Supersymmetric fermions on a graph of seven sites and twelve bonds

Spinless fermions may not occupy both ends of a bond, and the bonds are 1–2, 1–3, 1–4, 2–4, 2–5, 3–5, 3–6, 3–7, 4–5, 4–6, 4–7, 6–7. Pᵢ projects on the states with all neighbours of i empty, and H = Σᵢ λᵢ²Pᵢ + Σ λᵢλⱼ(Pᵢc†ᵢcⱼPⱼ + h.c.), the second sum over bonds. Find the lowest eigenvalue E₀, and the particle numbers N at which it occurs, for
  (a) λ = (1, 1, 1, 1, 1, 1, 1)
  (b) λ = (3, 1, 3, 1, 3, 1, 1)
  (c) λ = (1, 1, 1, 3, 1, 1, 1)
  (d) λ = (2, 1, 1, 1, 2, 1, 1)

(a) Q = Σ λᵢcᵢPᵢ has Q² = 0 and QQ† + Q†Q = H. So H ≥ 0, and Q pairs every state of positive energy with one of the other parity. Counting configurations by N gives Witten's index 1 − 7 + 9 − 2 = 1, so E₀ = 0. With kets listing the occupied sites, created in ascending order, Q|i⟩ = λᵢ|∅⟩ and
  Q|15⟩ = −|1⟩ + |5⟩; Q|16⟩ = −|1⟩ + |6⟩; Q|17⟩ = −|1⟩ + |7⟩; Q|23⟩ = −|2⟩ + |3⟩; Q|26⟩ = −|2⟩ + |6⟩; Q|27⟩ = −|2⟩ + |7⟩; Q|34⟩ = −|3⟩ + |4⟩; Q|56⟩ = −|5⟩ + |6⟩; Q|57⟩ = −|5⟩ + |7⟩
  Q|156⟩ = |15⟩ − |16⟩ + |56⟩; Q|157⟩ = |15⟩ − |17⟩ + |57⟩
On N = 1 to 3, Q has the ranks 1, 6, 2, whatever the λ, as rescaling each ket by the product of its λᵢ shows. A sector has as many zero-energy states as configurations, minus the ranks of Q into it and out of it. At N = 2 the number of zero-energy states is 9 − 6 − 2 = 1, namely −|16⟩ + |17⟩ + 2|26⟩ − 2|27⟩ − |56⟩ + |57⟩. On that state Q gives the coefficients 1 − 1 on |1⟩, −2 + 2 on |2⟩, 1 − 1 on |5⟩, −1 + 2 − 1 on |6⟩, 1 − 2 + 1 on |7⟩, and Q† gives 1 − 1 on |156⟩, −1 + 1 on |157⟩. All these sums vanish. So E₀ = 0, and it occurs only at N = 2.

(b) Now
  Q|15⟩ = −3|1⟩ + 3|5⟩; Q|16⟩ = −|1⟩ + 3|6⟩; Q|17⟩ = −|1⟩ + 3|7⟩; Q|23⟩ = −3|2⟩ + |3⟩; Q|26⟩ = −|2⟩ + |6⟩; Q|27⟩ = −|2⟩ + |7⟩; Q|34⟩ = −|3⟩ + 3|4⟩; Q|56⟩ = −|5⟩ + 3|6⟩; Q|57⟩ = −|5⟩ + 3|7⟩
  Q|156⟩ = |15⟩ − 3|16⟩ + 3|56⟩; Q|157⟩ = |15⟩ − 3|17⟩ + 3|57⟩
On N = 1 to 3, Q has the ranks 1, 6, 2. At N = 2 the number of zero-energy states is 9 − 6 − 2 = 1, namely −|16⟩ + |17⟩ + 6|26⟩ − 6|27⟩ − |56⟩ + |57⟩. On that state Q gives the coefficients 1 − 1 on |1⟩, −6 + 6 on |2⟩, 1 − 1 on |5⟩, −3 + 6 − 3 on |6⟩, 3 − 6 + 3 on |7⟩, and Q† gives 3 − 3 on |156⟩, −3 + 3 on |157⟩. All these sums vanish. So E₀ = 0, and it occurs only at N = 2.

(c) Now
  Q|15⟩ = −|1⟩ + |5⟩; Q|16⟩ = −|1⟩ + |6⟩; Q|17⟩ = −|1⟩ + |7⟩; Q|23⟩ = −|2⟩ + |3⟩; Q|26⟩ = −|2⟩ + |6⟩; Q|27⟩ = −|2⟩ + |7⟩; Q|34⟩ = −3|3⟩ + |4⟩; Q|56⟩ = −|5⟩ + |6⟩; Q|57⟩ = −|5⟩ + |7⟩
  Q|156⟩ = |15⟩ − |16⟩ + |56⟩; Q|157⟩ = |15⟩ − |17⟩ + |57⟩
On N = 1 to 3, Q has the ranks 1, 6, 2. At N = 2 the number of zero-energy states is 9 − 6 − 2 = 1, namely −|16⟩ + |17⟩ + 2|26⟩ − 2|27⟩ − |56⟩ + |57⟩. On that state Q gives the coefficients 1 − 1 on |1⟩, −2 + 2 on |2⟩, 1 − 1 on |5⟩, −1 + 2 − 1 on |6⟩, 1 − 2 + 1 on |7⟩, and Q† gives 1 − 1 on |156⟩, −1 + 1 on |157⟩. All these sums vanish. So E₀ = 0, and it occurs only at N = 2.

(d) Now
  Q|15⟩ = −2|1⟩ + 2|5⟩; Q|16⟩ = −|1⟩ + 2|6⟩; Q|17⟩ = −|1⟩ + 2|7⟩; Q|23⟩ = −|2⟩ + |3⟩; Q|26⟩ = −|2⟩ + |6⟩; Q|27⟩ = −|2⟩ + |7⟩; Q|34⟩ = −|3⟩ + |4⟩; Q|56⟩ = −|5⟩ + 2|6⟩; Q|57⟩ = −|5⟩ + 2|7⟩
  Q|156⟩ = |15⟩ − 2|16⟩ + 2|56⟩; Q|157⟩ = |15⟩ − 2|17⟩ + 2|57⟩
On N = 1 to 3, Q has the ranks 1, 6, 2. At N = 2 the number of zero-energy states is 9 − 6 − 2 = 1, namely −|16⟩ + |17⟩ + 4|26⟩ − 4|27⟩ − |56⟩ + |57⟩. On that state Q gives the coefficients 1 − 1 on |1⟩, −4 + 4 on |2⟩, 1 − 1 on |5⟩, −2 + 4 − 2 on |6⟩, 2 − 4 + 2 on |7⟩, and Q† gives 2 − 2 on |156⟩, −2 + 2 on |157⟩. All these sums vanish. So E₀ = 0, and it occurs only at N = 2.